Three strictly correlated electrons in a dot of 11 squares

In the continuous plane, the density ρ is constant on unit squares, listed with their lowest corners: A (1,0) 0.4, B (2,0) 0.25, C (3,0) 0.2, D (0,1) 0.4, E (1,1) 0.2, F (2,1) 0.4, G (3,1) 0.2, H (1,2) 0.25, J (2,2) 0.15, K (3,2) 0.4, L (3,3) 0.15. Pairs at distance d repel with w = 1/d. V is the least mean repulsion of any plan, a joint distribution of the 3 positions with density ρ.

Bounds on V are rounded outwards (lower ones down, upper ones up). Gaps come from the printed numbers.

With ∫rρ = (6.8, 4.75) and ∫r²ρ = 28.900, the mean d² of a pair is at most (28.900 − 68.803/3) ≈ 5.966, which would need a fixed centre of mass. As w is falling and convex in d², V ≥ 1.228.

A plan on cell centres becomes a continuous one, with the same distances, when all particles slide together across their cells. This one gives V ≤ 1.451:
probability | cells | d² | repulsion, rounded
0.05 | ACH | 4, 4, 8 | 0.500 + 0.500 + 0.354 = 1.354
0.15 | AFL | 2, 13, 5 | 0.707 + 0.277 + 0.447 = 1.431
0.2 | AGH | 5, 4, 5 | 0.447 + 0.500 + 0.447 = 1.394
0.15 | BDJ | 5, 4, 5 | 0.447 + 0.500 + 0.447 = 1.394
0.1 | BEK | 2, 5, 5 | 0.707 + 0.447 + 0.447 = 1.601
0.05 | CDF | 10, 2, 4 | 0.316 + 0.707 + 0.500 = 1.523
0.1 | CEK | 5, 4, 5 | 0.447 + 0.500 + 0.447 = 1.394
0.2 | DFK | 4, 10, 2 | 0.500 + 0.316 + 0.707 = 1.523

For a lower bound, take any plan and round each coordinate up or down at random, independently and without bias, to a mesh of spacing h. That adds a variance of h²/6 on average, so if w″ ≤ κ the repulsion rises by at most κh²/6 for each pair and axis, or κh² in all. Lowering 1/d to (3c² − d²)/(2c³) for d < c makes κ = 2/c³. Whatever the plan, each cell's weight goes equally to its corners, giving node occupations m. So for any potential u on the nodes, the rounded plan costs at least the mesh bound, Σmu + min(repulsion − Σu), minimized over all their configurations. For h = 1 and c = 2.4, with an optimal u rounded:
y = 0, x = 1, 2, 3, 4: m = 0.1, 0.1625, 0.1125, 0.05; u = 0.232, 0.338, 0.267, 0.085
y = 1, x = 0, 1, 2, 3, 4: m = 0.1, 0.25, 0.3125, 0.2625, 0.1; u = 0.187, 0.41, 0.523, 0.453, 0.229
y = 2, x = 0, 1, 2, 3, 4: m = 0.1, 0.2125, 0.25, 0.2875, 0.15; u = 0.187, 0.413, 0.556, 0.464, 0.246
y = 3, x = 1, 2, 3, 4: m = 0.0625, 0.1, 0.175, 0.1375; u = 0.268, 0.357, 0.317, 0.152
y = 4, x = 3, 4: m = 0.0375, 0.0375; u = 0.078, 0
Rounded down, Σmu is 1.0863 and the minimum is 0.1334, with particles at (2, 1), (2, 1) and (3, 4).

Finer meshes, with upper bounds from sliding plans across cells of side h (the best of which stands for V in gap/V), give
h | nodes | c | mesh bound | κh², rounded up | V ≥ | V ≤ | gap/V | time
1 | 20 | 2.4 | 1.219 | 0.145 | 1.074 | 1.451 | 28% | 0.02 s
1/2 | 61 | 2.1 | 1.296 | 0.054 | 1.242 | 1.376 | 9.9% | 0.07 s
1/3 | 124 | 2 | 1.316 | 0.028 | 1.288 | 1.364 | 5.6% | 0.3 s
1/4 | 209 | 1.9 | 1.329 | 0.019 | 1.310 | 1.360 | 3.7% | 1 s
1/6 | 445 | 1.9 | 1.331 | 0.009 | 1.322 | 1.357 | 2.6% | 10 s

Averages over the finest plan (uncertified):
one electron in | the others' centre | nearest neighbour
A, around (1.5, 0.5) | (2.7, 2.1) | 1.9
B, around (2.5, 0.5) | (2.1, 2.1) | 1.9
C, around (3.5, 0.5) | (1.8, 1.8) | 2.0
D, around (0.5, 1.5) | (2.9, 1.6) | 2.1
E, around (1.5, 1.5) | (3.0, 1.7) | 1.9
F, around (2.5, 1.5) | (2.1, 1.7) | 1.9
G, around (3.5, 1.5) | (1.6, 1.5) | 2.0
H, around (1.5, 2.5) | (2.6, 1.1) | 2.0
J, around (2.5, 2.5) | (2.3, 0.9) | 1.9
K, around (3.5, 2.5) | (1.6, 1.2) | 2.0
L, around (3.5, 3.5) | (1.9, 1.2) | 2.4